Building a superpotential for a linear potential with an exponential centre in two dimensions, one function at a time

In the continuum in two dimensions, H = −∇² + V(r) (ħ = 1, mass ½), with V(r) = r + e^(−r). Bound the lowest level E with m = 0 and with |m| = 1 by factorizing H. Errors are relative to the kinetic energy.

Bounds are rounded outwards (lower ones down, upper ones up). Errors come from the printed numbers, unless stated otherwise.

For m = 0 and any φ(r), let A = d/dr − 1/(2r) + φ. On reduced radial functions H = A†A + L, where L = V + φ′ + φ/r − φ², so E ≥ inf L (Barta), as A†A ≥ 0. If the solution of Au = 0 has a finite norm and energy, it gives the upper bound ⟨L⟩. Maximizing inf L is a convex problem. Of 32 candidate terms, each step adds the one that does best and can be rounded and proved in interval arithmetic, with near ties going to the shorter formula. A few of the others, picked by rank, are compared with it, using unrounded and uncertified optima. The tables give each step's bounds, L at a few radii, and the time to round and prove the lower bound. Errors are measured from the middle of the node count's interval.

1. Alone, r/(25 + r²) leaves an error of 4.5%. Using r e^(−0.04r²) instead would make it 1.3 times as large, and using r/√(25 + r²) instead would make it 2.8 times as large. With φ = 13.43r/(25 + r²), L = r + 26.86/(25 + r²) + e^(−r) − 207.2249r²/(25 + r²)² ≥ 2.074, tightest at r ≈ 0 and 1.9. Here u = √r (25 + r²)^(−6.715).
2. Adding r e^(−0.04r²) removes 33% of the error. That gain would be 72% as large with r e^(−2r), 58% with e^(−r) and under 1% with 1/r. With φ = 32r/(25 + r²) − 0.739r e^(−0.04r²), L = r − 1.478e^(−0.04r²) + 0.05912r²e^(−0.04r²) − 0.546121r²e^(−0.08r²) + 64/(25 + r²) + 47.296r²e^(−0.04r²)/(25 + r²) + e^(−r) − 1088r²/(25 + r²)² ≥ 2.081, tightest at r ≈ 0 and 1.9. Here u = √r (25 + r²)⁻¹⁶ exp(−9.2375e^(−0.04r²)).
3. Adding r e^(−2r) removes 48% of the error. That gain would be 99% as large with r/(0.25 + r²), 81% with e^(−r) and under 1% with 1/r. With φ = 32.6r/(25 + r²) − 0.77r e^(−0.04r²) + 0.02r e^(−2r), φ′ = −32.6(5 + r)(r − 5)/(25 + r²)² + 0.0308(2r² − 25)e^(−0.04r²) + 0.02(1 − 2r)e^(−2r) and L ≥ 2.0879, tightest at r ≈ 1.6.
4. Adding r/√(25 + r²) removes 48% of the error. That gain would be 73% as large with r e^(−0.25r²). With φ = 23r/(25 + r²) − 0.558r e^(−0.04r²) + 0.04r e^(−2r) + 0.844r/√(25 + r²), φ′ = −23(5 + r)(r − 5)/(25 + r²)² + 0.02232(2r² − 25)e^(−0.04r²) + 0.04(1 − 2r)e^(−2r) + 21.1/(25 + r²)^(3/2) and L ≥ 2.0915, tightest at r ≈ 0.61 and 2.0.
5. Adding r e^(−0.2r) removes 99% of the error. That gain would be 93% as large with r/(4 + r²). With φ = 0.7r/(25 + r²) − 0.1936r e^(−0.04r²) − 0.02746r e^(−2r) + 2.3499r/√(25 + r²) + 0.270786r e^(−0.2r), φ′ = −0.7(5 + r)(r − 5)/(25 + r²)² + 0.007744(2r² − 25)e^(−0.04r²) + 0.02746(2r − 1)e^(−2r) + 58.7475/(25 + r²)^(3/2) + 0.0541572(5 − r)e^(−0.2r) and L ≥ 2.095407, tightest at r ≈ 0, 0.84, 2.0 and 3.7.

A validated node count gives 2.095452363 < E < 2.095452364, with a kinetic energy near 0.481.
step | lower | error | upper | error | L(0.1) | L(0.57) | L(1.2) | L(2) | L(3) | time
1 | 2.074 | 4.5% | 2.0971 | 0.34% | 2.075 | 2.091 | 2.090 | 2.076 | 2.226 | 10 ms
2 | 2.081 | 3.0% | 2.095525 | 0.015% | 2.083 | 2.098 | 2.097 | 2.082 | 2.144 | 40 ms
3 | 2.0879 | 1.6% | 2.09564 | 0.039% | 2.0984 | 2.0897 | 2.0906 | 2.0930 | 2.1718 | 50 ms
4 | 2.0915 | 0.82% | 2.095467 | 0.0030% | 2.1215 | 2.0916 | 2.0954 | 2.0915 | 2.1174 | 80 ms
5 | 2.095407 | 0.0094% | 2.095452375 | 2.4×10⁻⁶% | 2.095563 | 2.095455 | 2.095439 | 2.095408 | 2.095600 | 0.1 s

Refitting without one term multiplies the final unrounded error by 2.0 (r/(25 + r²)), 16 (r e^(−0.04r²)), 30 (r e^(−2r)), 130 (r/√(25 + r²)) and 88 (r e^(−0.2r)). At step 4 the dual optimum (uncertified), the lowest-energy distribution that these terms can't rule out, puts probabilities 0.5443, 0.4539 and 0.0018 at r ≈ 0.631, 2.00 and 6.26. Its ⟨r⟩ ≈ 1.26 and ⟨V⟩ ≈ 1.61 compare with the true 1.27 and 1.61.

For |m| = 1, L = V + φ′ + 3φ/r − φ².

1. Alone, r/(25 + r²) leaves an error of 6.2%. Using r/√(25 + r²) instead would make it 1.1 times as large, and using r e^(−0.04r²) instead would make it 1.4 times as large. With φ = 12.6r/(25 + r²), L = r + 50.4/(25 + r²) + e^(−r) − 183.96r²/(25 + r²)² ≥ 2.998, tightest at r ≈ 2.1. Here u = r^(3/2) (25 + r²)^(−6.3).
2. Adding r e^(−0.04r²) removes 57% of the error. That gain would be 78% as large with r/√(25 + r²). With φ = 31.8r/(25 + r²) − 0.76r e^(−0.04r²), L = r − 3.04e^(−0.04r²) + 0.0608r²e^(−0.04r²) − 0.5776r²e^(−0.08r²) + 127.2/(25 + r²) + 48.336r²e^(−0.04r²)/(25 + r²) + e^(−r) − 1074.84r²/(25 + r²)² ≥ 3.029, tightest at r ≈ 2.1 and 6.7. Here u = r^(3/2) (25 + r²)^(−15.9) exp(−9.5e^(−0.04r²)).
3. Adding r/√(25 + r²) removes 34% of the error. That gain would be 69% as large with r e^(−0.25r²). With φ = 23r/(25 + r²) − 0.56r e^(−0.04r²) + 0.747r/√(25 + r²), φ′ = −23(5 + r)(r − 5)/(25 + r²)² + 0.0224(2r² − 25)e^(−0.04r²) + 18.675/(25 + r²)^(3/2) and L ≥ 3.037, tightest at r ≈ 0 and 2.4.

A validated node count gives 3.0523808 < E < 3.0523809, with a kinetic energy near 0.871.
step | lower | error | upper | error | L(0.5) | L(1.2) | L(1.9) | L(2.8) | L(4) | time
1 | 2.998 | 6.2% | 3.067 | 1.7% | 3.030 | 3.028 | 3.000 | 3.058 | 3.497 | 10 ms
2 | 3.029 | 2.7% | 3.05281 | 0.049% | 3.060 | 3.055 | 3.031 | 3.062 | 3.177 | 40 ms
3 | 3.037 | 1.8% | 3.052435 | 0.0062% | 3.055 | 3.065 | 3.044 | 3.045 | 3.103 | 60 ms

At step 2 the dual optimum (uncertified), the lowest-energy distribution that these terms can't rule out, puts probabilities 0.992 and 0.008 at r ≈ 2.02 and 6.76. Its ⟨r⟩ ≈ 2.06 and ⟨V⟩ ≈ 2.19 compare with the true 2.01 and 2.18.

These factorizations alone put the excitation energy between 0.941 and 0.958.